H₅⁴⁺ as a square pyramid: a lower bound from the local energy of a combination of Slater functions

An electron moves around these fixed nuclei, with positions (x, y, z) in bohr:
  1: charge 1 at (0, 0, 1.57)
  2: charge 1 at (1.98, 0, −0.39)
  3: charge 1 at (0, 1.98, −0.39)
  4: charge 1 at (−1.98, 0, −0.39)
  5: charge 1 at (0, −1.98, −0.39)
E is the ground-state energy. In atomic units, without the constant repulsion between the nuclei, H = −∇²/2 + V, where V is the sum over the nuclei of −(charge)/(distance from the nucleus). Write Δ for ∇².
A variational calculation with many Gaussians gives E ≈ −2.1673 (computed). The task is to prove a lower bound without a basis set.

Terms that are alike share a coefficient, and are written as sums:
  Σ is over all the nuclei
  Σ_A is over nucleus 1
  Σ_B is over nuclei 2, 3, 4 and 5
  Σ_K is over the pairs (1, 2), (1, 3), (1, 4) and (1, 5), 2.8 apart
  Σ_L is over the pairs (2, 3), (2, 5), (3, 4) and (4, 5), 2.8 apart
  Σ_M is over the pairs (2, 4) and (3, 5), 4.0 apart
  Σ_T is over the triples (1, 2, 3), (1, 2, 5), (1, 3, 4) and (1, 4, 5)
  Σ_U is over the triples (1, 2, 4) and (1, 3, 5)
Inside a sum, a, b and d are the electron's distances from the first, second and third nucleus. So |∇a| = 1 and Δa = 2/a, and c = ∇a·∇b is the cosine of the angle between the directions to the two nuclei. Also r² = x² + y² + z².

For a positive function P, which may have cusps but no kink across a surface, the local energy of φ = P is
  W = Hφ/φ = V − ΔP/(2P).
For any state ψ, integration by parts gives ⟨ψ|H − W|ψ⟩ = ∫|∇ψ − ψ∇φ/φ|²/2 ≥ 0, so E ≥ inf W (Barta's inequality). If P is a linear combination of fixed functions, W ≥ a given bound is one linear constraint on the coefficients for each point, so the best bound comes from linear programs, and needs no integrals. Only a few constraints are active. Adding a multiple of f to P changes W at the rate ((V − W)f − Δf/2)/P. The sum of these rates, weighted by the active constraints' Lagrange multipliers, is the rate at which the best bound starts to change, so it gives the coefficient's sign. The exception is an f that outgrows P far away, as a negative coefficient would then make P negative. Limits are for ε → 0⁺. Where W diverges, the constraint is that its leading coefficient is not negative, and the rates are those of that coefficient. The rates use the printed coefficients. Multipliers and optimized values are only computed. The multipliers add up to 1, apart from those where W diverges, and negligible ones are left out. “Proved” means that P > 0 and W ≥ the bound were verified for all configurations by interval arithmetic on boxes, with 1/r as a coordinate far away, and with each pole bounded through its coefficient. Proved bounds are rounded down, and the gaps and their percentages come from the bounds and E as printed.

Far away, W tends to −k²/2 if P falls off as exp(−kr), so the bound can only approach E if k ≤ √(−2E) ≈ 2.08. Start with equal orbitals on all the nuclei, P = Σ(exp(−1.7a)). At a nucleus, W has a pole with coefficient 1.7/P minus the charge. For one nucleus of each kind:
  nucleus 1: P ≈ 1.035, coefficient 0.643
  nucleus 2: P ≈ 1.027, coefficient 0.655
No pole is negative, and E ≥ −3.15 is proved, which leaves a gap of 0.98 to the computed E. W is lowest at (0, 0, −0.1), 1.7 from nucleus 1, which is constraint (1).

Each new term comes from a scan of simple ones, with exponents and constants sized from the variational calculation. Every candidate in turn is added, with all the coefficients roughly optimized, and is set aside if that fails or makes them very large. One of the rest is picked by how close its bound comes to the computed E, with a penalty for a long formula. The other candidates shown are sampled afterwards, favouring those that gain, but leaving out any that beat it or nearly tie. Pairs of the candidates shown are tried too, though some may be skipped. A pair is kept only if it looks clearly better than those tried that include the term picked and have no tiny coefficient. The search also tries dropping a term that it added earlier. These tries are reported only when they are adopted.

Round 1. About 90 candidates are tried for a term βf, including these:
  f = Σ_K(exp(−1.7a)/(5 + b)), Δf = Σ_K((−3.4/(a(5 + b)) + 2.89/(5 + b) − 2/(b(5 + b)²) + 3.4c/(5 + b)² + 2/(5 + b)³) exp(−1.7a)).
  f = Σ_A(exp(−1.7a)/(1 + a)), Δf = Σ_A((−3.4/(a(1 + a)) + 2.89/(1 + a) − 2/(a(1 + a)²) + 3.4/(1 + a)² + 2/(1 + a)³) exp(−1.7a)).
  f = Σ_A(a² exp(−1.7a)), Δf = Σ_A((6 − 10.2a + 2.89a²) exp(−1.7a)). It outgrows P far away, so β ≥ 0.
  f = Σ_A(exp(−3a)), Δf = Σ_A((9 − 6/a) exp(−3a)).
  f = Σ_U(exp(−0.57a − 0.57b − 0.57d)).
With all the coefficients optimized again:
  f | rate at (1) | best β | bound
  Σ_K(exp(−1.7a)/(5 + b)) | 0.035 | 9.4 | −3.09
  Σ_A(exp(−1.7a)/(1 + a)) | −0.050 | −0.39 | −3.12
  Σ_A(a² exp(−1.7a)) | 0.92 | 0.81 | −2.75
  Σ_A(exp(−3a)) | −0.075 | −0.33 | −3.12
  Σ_U(exp(−0.57a − 0.57b − 0.57d)) | 0.56 | 18 | −2.38
Keep Σ_U(exp(−0.57a − 0.57b − 0.57d)), so that P = Σ(exp(−1.7a)) + β Σ_U(exp(−0.57a − 0.57b − 0.57d)).
With β = 18, E ≥ −2.39 is proved, which leaves a gap of 0.22.

Round 2. About 90 candidates are tried for a term γf, including these:
  f = Σ_L((a − b) exp(−1.7a) + (b − a) exp(−1.7b)), Δf = Σ_L((2/a − 3.4(a − b)/a − 2/b + 3.4(c − 1) + 2.89(a − b)) exp(−1.7a) + (−2/a + 2/b − 3.4(b − a)/b + 3.4(c − 1) + 2.89(b − a)) exp(−1.7b)).
  f = Σ_L(exp(−0.85a − 0.85b)), Δf = Σ_L((−1.7/a − 1.7/b + 1.445(1 + c)) exp(−0.85a − 0.85b)).
  f = Σ_T(exp(−0.57a − 0.57b − 0.57d)).
  f = Σ_U(abd exp(−0.57a − 0.57b − 0.57d)).
  f = Σ_K(exp(−1.7a)/(5 + b)).
With all the coefficients optimized again:
  f | best γ | bound
  Σ_L((a − b) exp(−1.7a) + (b − a) exp(−1.7b)) | 0.095 | −2.285
  Σ_L(exp(−0.85a − 0.85b)) | 1.7 | −2.268
  Σ_T(exp(−0.57a − 0.57b − 0.57d)) | 3.6 | −2.328
  Σ_U(abd exp(−0.57a − 0.57b − 0.57d)) | 0.10 | −2.374
  Σ_K(exp(−1.7a)/(5 + b)) | no gain (meaning under about 1% of what is left to gain)
Keep Σ_L(exp(−0.85a − 0.85b)), so that P = Σ(exp(−1.7a)) + β Σ_U(exp(−0.57a − 0.57b − 0.57d)) + γ Σ_L(exp(−0.85a − 0.85b)).
With γ = 2 and β = 12, E ≥ −2.271 is proved, which leaves a gap of 0.10.
At the optimum, the active constraints are:
  (1) (1.91, 0, 0.56), 0.95 from nucleus 2: multiplier 0.96
  (2) (0, 0.5, 1.8), 0.55 from nucleus 1: multiplier 0.04

Round 3. So far k = 1.7. Try other values in P = Σ(exp(−ka)) + β Σ_U(exp(−ka/3 − kb/3 − kd/3)) + γ Σ_L(exp(−0.5ka − 0.5kb)), with k/3 rounded up to two digits, optimizing the coefficients for each:
  k = 1.4: −2.352
  k = 1.6: −2.259
  k = 1.7: −2.268
  k = 1.8: −2.318
  k = 1.9: −2.413
  k = 2: −2.522
Keep k = 1.6, so that P = Σ(exp(−1.6a)) + β Σ_U(exp(−0.54a − 0.54b − 0.54d)) + γ Σ_L(exp(−0.8a − 0.8b)).
With γ = 1.3 and β = 9, E ≥ −2.26 is proved, which leaves a gap of 0.093.
At the optimum, the active constraints are:
  (1) (0, 1.5, 0.3), 0.84 from nucleus 3: multiplier 0.87
  (2) (0, 0.4, 1.5), 0.41 from nucleus 1: multiplier 0.13

Round 4. About 90 candidates are tried for a term δf, including these:
  f = Σ_B(exp(−3a)), Δf = Σ_B((9 − 6/a) exp(−3a)).
  f = Σ_L(exp(−0.8a − 0.8b)/(a + b)), Δf = Σ_L((−1.6/(a(a + b)) − 1.6/(b(a + b)) + 1.28(1 + c)/(a + b) − 2/(a(a + b)²) − 2/(b(a + b)²) + 3.2(1 + c)/(a + b)² + 4(1 + c)/(a + b)³) exp(−0.8a − 0.8b)).
  f = Σ_B(a³ exp(−1.6a)), Δf = Σ_B((12a − 12.8a² + 2.56a³) exp(−1.6a)). It outgrows P far away, so δ ≥ 0.
  f = z² exp(−3√(5 + r²)), Δf = (2 + 9r²z²/(5 + r²) + 3r²z²/((5 + r²)√(5 + r²)) − 21z²/√(5 + r²)) exp(−3√(5 + r²)).
  f = Σ_M((a² − b²) exp(−3a) + (b² − a²) exp(−3b)), Δf = Σ_M((−18a + 6b²/a + 9a² − 9b² + 12bc) exp(−3a) + (6a²/b − 18b − 9a² + 12ac + 9b²) exp(−3b)).
  f = Σ_A(a exp(−1.6a)), Δf = Σ_A((2/a − 6.4 + 2.56a) exp(−1.6a)). It outgrows P far away, so δ ≥ 0.
One more from the sample is left out, because its weighted sum of rates is unreliable.
With all the coefficients optimized again:
  f | rates at (1), (2) | weighted sum | best δ | bound
  Σ_B(exp(−3a)) | −0.12, −0.0045 | −0.10 | −0.15 | −2.244
  Σ_L(exp(−0.8a − 0.8b)/(a + b)) | 0.000092, −0.016 | −0.0020 | no gain
  Σ_B(a³ exp(−1.6a)) | −0.58, −1.0 | −0.63 | no gain
  z² exp(−3√(5 + r²)) | −0.00025, 0.000048 | −0.00021 | −26 | −2.254
  Σ_M((a² − b²) exp(−3a) + (b² − a²) exp(−3b)) | 2.4, 0.020 | 2.1 | 0.0096 | −2.238
  Σ_A(a exp(−1.6a)) | −0.034, −0.17 | −0.052 | no gain
Keep Σ_M((a² − b²) exp(−3a) + (b² − a²) exp(−3b)), so that P = Σ(exp(−1.6a)) + β Σ_U(exp(−0.54a − 0.54b − 0.54d)) + γ Σ_L(exp(−0.8a − 0.8b)) + δ Σ_M((a² − b²) exp(−3a) + (b² − a²) exp(−3b)).
With δ = 0.0096, γ = 1 and β = 9, E ≥ −2.24 is proved, which leaves a gap of 0.073.
At the optimum, the active constraints are:
  (1) (0, 1.5, 0.3), 0.84 from nucleus 3: multiplier 0.87
  (2) (0, 0.4, 1.5), 0.41 from nucleus 1: multiplier 0.08
  (3) (1.2, 0.6, −0.2), 1.0 from nucleus 2: multiplier 0.05
  (4) (1.98 + ε, 0, −0.39), on nucleus 2: the coefficient of 1/ε in W, multiplier 0.1

Round 5. About 90 candidates are tried for a term ηf, including these:
  f = Σ_K(exp(−0.8a − 0.8b)/(a + b)), Δf = Σ_K((−1.6/(a(a + b)) − 1.6/(b(a + b)) + 1.28(1 + c)/(a + b) − 2/(a(a + b)²) − 2/(b(a + b)²) + 3.2(1 + c)/(a + b)² + 4(1 + c)/(a + b)³) exp(−0.8a − 0.8b)).
  f = exp(−3√(2 + r²)), Δf = (9r²/(2 + r²) + 3r²/((2 + r²)√(2 + r²)) − 9/√(2 + r²)) exp(−3√(2 + r²)).
  f = Σ_M(ab exp(−1.5a − 1.5b)), Δf = Σ_M((2a/b + 2b/a − 6a − 6b + 2c + 4.5ab − 3ac − 3bc + 4.5abc) exp(−1.5a − 1.5b)).
  f = Σ_L(exp(−0.8a − 1.6b) + exp(−1.6a − 0.8b)), Δf = Σ_L((−1.6/a − 3.2/b + 3.2 + 2.56c) exp(−0.8a − 1.6b) + (−3.2/a − 1.6/b + 3.2 + 2.56c) exp(−1.6a − 0.8b)).
  f = Σ_K(exp(−1.28a − 0.32b)), Δf = Σ_K((−2.56/a − 0.64/b + 0.1024(17 + 8c)) exp(−1.28a − 0.32b)).
With all the coefficients optimized again:
  f | rates at (1), (2), (3), (4) | weighted sum | best η | bound
  Σ_K(exp(−0.8a − 0.8b)/(a + b)) | 0.040, 0.025, −0.0028, 0.00083 | 0.037 | 0.18 | −2.234
  exp(−3√(2 + r²)) | −0.0024, −0.0032, −0.0019, −0.00043 | −0.0025 | −3.5 | −2.230
  Σ_M(ab exp(−1.5a − 1.5b)) | −0.00027, −0.0056, 0.0034, −0.0085 | −0.0014 | −0.86 | −2.237
  Σ_L(exp(−0.8a − 1.6b) + exp(−1.6a − 0.8b)) | 0.0037, −0.025, 0.055, 0.084 | 0.012 | 0.31 | −2.237
  Σ_K(exp(−1.28a − 0.32b)) | −0.075, 0.53, −0.065, −0.035 | −0.030 | no gain
Some of their pairs, including the one that looked best, as ηf + ζg:
  f | g | best η, ζ | bound
  exp(−3√(2 + r²)) | Σ_K(exp(−1.28a − 0.32b)) | −3.7, 0.0087 | −2.229
  Σ_L(exp(−0.8a − 1.6b) + exp(−1.6a − 0.8b)) | Σ_K(exp(−1.28a − 0.32b)) | 0.25, −0.0068 | −2.236
  Σ_K(exp(−0.8a − 0.8b)/(a + b)) | Σ_K(exp(−1.28a − 0.32b)) | 1.3, 0.32 | −2.221
  exp(−3√(2 + r²)) | Σ_L(exp(−0.8a − 1.6b) + exp(−1.6a − 0.8b)) | −3.7, 0.25 | −2.228
Keep Σ_K(exp(−0.8a − 0.8b)/(a + b)) and Σ_K(exp(−1.28a − 0.32b)), so that P = Σ(exp(−1.6a)) + β Σ_U(exp(−0.54a − 0.54b − 0.54d)) + γ Σ_L(exp(−0.8a − 0.8b)) + δ Σ_M((a² − b²) exp(−3a) + (b² − a²) exp(−3b)) + η Σ_K(exp(−0.8a − 0.8b)/(a + b)) + ζ Σ_K(exp(−1.28a − 0.32b)).
With ζ = 0.3, η = 1.2, δ = 0.006, γ = 2.6 and β = 9.5, E ≥ −2.223 is proved, which leaves a gap of 0.056.

Round 6. About 90 candidates are tried for a term κf, including these:
  f = Σ_K(b exp(−1.6a)), Δf = Σ_K((2/b − 3.2b/a + 2.56b − 3.2c) exp(−1.6a)). It outgrows P far away, so κ ≥ 0.
  f = Σ_K(exp(−0.8a − 1.6b)), Δf = Σ_K((−1.6/a − 3.2/b + 3.2 + 2.56c) exp(−0.8a − 1.6b)).
  f = z² exp(−3√(2 + r²)), Δf = (2 + 9r²z²/(2 + r²) + 3r²z²/((2 + r²)√(2 + r²)) − 21z²/√(2 + r²)) exp(−3√(2 + r²)).
  f = Σ_B(a exp(−1.6a)), Δf = Σ_B((2/a − 6.4 + 2.56a) exp(−1.6a)). It outgrows P far away, so κ ≥ 0.
  f = Σ_T(abd exp(−0.54a − 0.54b − 0.54d)).
  f = Σ_B(exp(−6a)), Δf = Σ_B((36 − 12/a) exp(−6a)).
With all the coefficients optimized again:
  f | best κ | bound
  Σ_K(b exp(−1.6a)) | 0.032 | −2.218
  Σ_K(exp(−0.8a − 1.6b)) | 2.7 | −2.210
  z² exp(−3√(2 + r²)) | no gain
  Σ_B(a exp(−1.6a)) | no gain
  Σ_T(abd exp(−0.54a − 0.54b − 0.54d)) | no gain
  Σ_B(exp(−6a)) | 0.025 | −2.220
Keep Σ_K(exp(−0.8a − 1.6b)), so that P = Σ(exp(−1.6a)) + β Σ_U(exp(−0.54a − 0.54b − 0.54d)) + γ Σ_L(exp(−0.8a − 0.8b)) + δ Σ_M((a² − b²) exp(−3a) + (b² − a²) exp(−3b)) + η Σ_K(exp(−0.8a − 0.8b)/(a + b)) + ζ Σ_K(exp(−1.28a − 0.32b)) + κ Σ_K(exp(−0.8a − 1.6b)).
With κ = 2.7, ζ = 0.76, η = −1.7, δ = 0.003, γ = 3.4 and β = 13, E ≥ −2.211 is proved, which leaves a gap of 0.044.
At the optimum, the active constraints are:
  (1) (0, 0.9, −0.8), 1.2 from nucleus 3: multiplier 0.51
  (2) (0, 1.8, 0.6), 1.0 from nucleus 3: multiplier 0.28
  (3) (0.53, 0, 1.46), 0.54 from nucleus 1: multiplier 0.13
  (4) (0, 2.33, −0.62), 0.42 from nucleus 3: multiplier 0.08

Round 7. The term Σ_M((a² − b²) exp(−3a) + (b² − a²) exp(−3b)) now adds little, as the others alone can reach −2.211.
Drop it, so that P = Σ(exp(−1.6a)) + β Σ_U(exp(−0.54a − 0.54b − 0.54d)) + γ Σ_L(exp(−0.8a − 0.8b)) + η Σ_K(exp(−0.8a − 0.8b)/(a + b)) + ζ Σ_K(exp(−1.28a − 0.32b)) + κ Σ_K(exp(−0.8a − 1.6b)).
With κ = 3, ζ = 0.8, η = −2, γ = 3.5 and β = 13.3, E ≥ −2.212 is proved, which leaves a gap of 0.045.
At the optimum, the active constraints are:
  (1) (0.8, 0, −0.8), 1.2 from nucleus 2: multiplier 0.4
  (2) (2.07, 0, 0.55), 0.94 from nucleus 2: multiplier 0.33
  (3) (0.6, 0, 1.4), 0.62 from nucleus 1: multiplier 0.14
  (4) (0, 1.9, −1), 0.62 from nucleus 3: multiplier 0.13

Round 8. About 90 candidates are tried for a term δf, including these:
  f = Σ_M(exp(−0.8a − 0.8b)), Δf = Σ_M((−1.6/a − 1.6/b + 1.28(1 + c)) exp(−0.8a − 0.8b)).
  f = Σ_K((a − b)² exp(−0.8a − 0.8b)), Δf = Σ_K((4(a − b)/a − 1.6(a − b)²/a − 4(a − b)/b − 1.6(a − b)²/b + 4(1 − c) + 1.28(1 + c)(a − b)²) exp(−0.8a − 0.8b)).
  f = Σ_K(a exp(−1.6b)), Δf = Σ_K((2/a − 3.2a/b + 2.56a − 3.2c) exp(−1.6b)). It outgrows P far away, so δ ≥ 0.
  f = Σ_M(exp(−1.28a − 0.32b) + exp(−0.32a − 1.28b)), Δf = Σ_M((−2.56/a − 0.64/b + 0.1024(17 + 8c)) exp(−1.28a − 0.32b) + (−0.64/a − 2.56/b + 0.1024(17 + 8c)) exp(−0.32a − 1.28b)).
  f = Σ_A(a² exp(−1.6a)), Δf = Σ_A((6 − 9.6a + 2.56a²) exp(−1.6a)). It outgrows P far away, so δ ≥ 0.
  f = Σ_B(a exp(−3a)), Δf = Σ_B((2/a − 12 + 9a) exp(−3a)).
  f = Σ_A(exp(−1.6a)/(1 + a)), Δf = Σ_A((−3.2/(a(1 + a)) + 2.56/(1 + a) − 2/(a(1 + a)²) + 3.2/(1 + a)² + 2/(1 + a)³) exp(−1.6a)).
With all the coefficients optimized again:
  f | rates at (1), (2), (3), (4) | weighted sum | best δ | bound
  Σ_M(exp(−0.8a − 0.8b)) | 0.019, −0.0026, −0.011, −0.0035 | 0.0047 | 1.3 | −2.208
  Σ_K((a − b)² exp(−0.8a − 0.8b)) | −0.079, −0.035, 0.38, 0.15 | 0.030 | 0.044 | −2.210
  Σ_K(a exp(−1.6b)) | −0.18, −0.12, −0.081, 0.75 | −0.025 | no gain
  Σ_M(exp(−1.28a − 0.32b) + exp(−0.32a − 1.28b)) | 0.013, 0.0074, −0.028, 0.039 | 0.0088 | 1.3 | −2.205
  Σ_A(a² exp(−1.6a)) | −0.0074, 0.0062, −0.14, −0.036 | −0.025 | no gain
  Σ_B(a exp(−3a)) | −0.021, 0.026, −0.0062, 0.14 | 0.018 | 0.19 | −2.209
  Σ_A(exp(−1.6a)/(1 + a)) | −0.0043, −0.0083, 0.0025, −0.0020 | −0.0044 | no gain
Keep Σ_M(exp(−1.28a − 0.32b) + exp(−0.32a − 1.28b)), so that P = Σ(exp(−1.6a)) + β Σ_U(exp(−0.54a − 0.54b − 0.54d)) + γ Σ_L(exp(−0.8a − 0.8b)) + η Σ_K(exp(−0.8a − 0.8b)/(a + b)) + ζ Σ_K(exp(−1.28a − 0.32b)) + κ Σ_K(exp(−0.8a − 1.6b)) + δ Σ_M(exp(−1.28a − 0.32b) + exp(−0.32a − 1.28b)).
With δ = 1.2, κ = 4, ζ = 1.1, η = −2.6, γ = 3.3 and β = 15.3, E ≥ −2.207 is proved, which leaves a gap of 0.040.
At the optimum, the active constraints are:
  (1) (1.1, 0.8, 0.5), 1.5 from nucleus 2: multiplier 0.41
  (2) (2.4, 0, 0.3), 0.81 from nucleus 2: multiplier 0.29
  (3) (0, 1, −0.8), 1.1 from nucleus 3: multiplier 0.2
  (4) (0, 0.4, 1.6), 0.40 from nucleus 1: multiplier 0.1

Round 9. About 90 candidates are tried for a term νf, including these:
  f = Σ_L(ab exp(−1.5a − 1.5b)), Δf = Σ_L((2a/b + 2b/a − 6a − 6b + 2c + 4.5ab − 3ac − 3bc + 4.5abc) exp(−1.5a − 1.5b)).
  f = Σ_K((a − b)² exp(−0.8a − 0.8b)).
  f = Σ_K(a exp(−1.6b)). It outgrows P far away, so ν ≥ 0.
  f = Σ_L(ab exp(−3a − 3b)), Δf = Σ_L((2a/b + 2b/a − 6a(2 + c) − 6b(2 + c) + 2c + 18ab(1 + c)) exp(−3a − 3b)).
With all the coefficients optimized again:
  f | rates at (1), (2), (3), (4) | weighted sum | best ν | bound
  Σ_L(ab exp(−1.5a − 1.5b)) | 0.0045, 0.0032, 0.0086, −0.0065 | 0.0038 | 3.1 | −2.199
  Σ_K((a − b)² exp(−0.8a − 0.8b)) | −0.22, 0.12, −0.040, 0.78 | 0.015 | no gain
  Σ_K(a exp(−1.6b)) | −0.17, 0.20, −0.14, −0.055 | −0.045 | no gain
  Σ_L(ab exp(−3a − 3b)) | −0.000044, −0.00012, −0.000048, −0.0000060 | −0.000063 | −25 | −2.204
Keep Σ_L(ab exp(−1.5a − 1.5b)), so that P = Σ(exp(−1.6a)) + β Σ_U(exp(−0.54a − 0.54b − 0.54d)) + γ Σ_L(exp(−0.8a − 0.8b)) + η Σ_K(exp(−0.8a − 0.8b)/(a + b)) + ζ Σ_K(exp(−1.28a − 0.32b)) + κ Σ_K(exp(−0.8a − 1.6b)) + δ Σ_M(exp(−1.28a − 0.32b) + exp(−0.32a − 1.28b)) + ν Σ_L(ab exp(−1.5a − 1.5b)).
With ν = 3, δ = 2, κ = 4, ζ = 1.2, η = −2.5, γ = 2 and β = 16.4, E ≥ −2.2 is proved, which leaves a gap of 0.033.

In all, P = Σ(exp(−1.6a)) + 16.4 Σ_U(exp(−0.54a − 0.54b − 0.54d)) + 2 Σ_L(exp(−0.8a − 0.8b)) − 2.5 Σ_K(exp(−0.8a − 0.8b)/(a + b)) + 1.2 Σ_K(exp(−1.28a − 0.32b)) + 4 Σ_K(exp(−0.8a − 1.6b)) + 2 Σ_M(exp(−1.28a − 0.32b) + exp(−0.32a − 1.28b)) + 3 Σ_L(ab exp(−1.5a − 1.5b))
gives E ≥ −2.2. The gap is 1.5% of the binding energy, −E.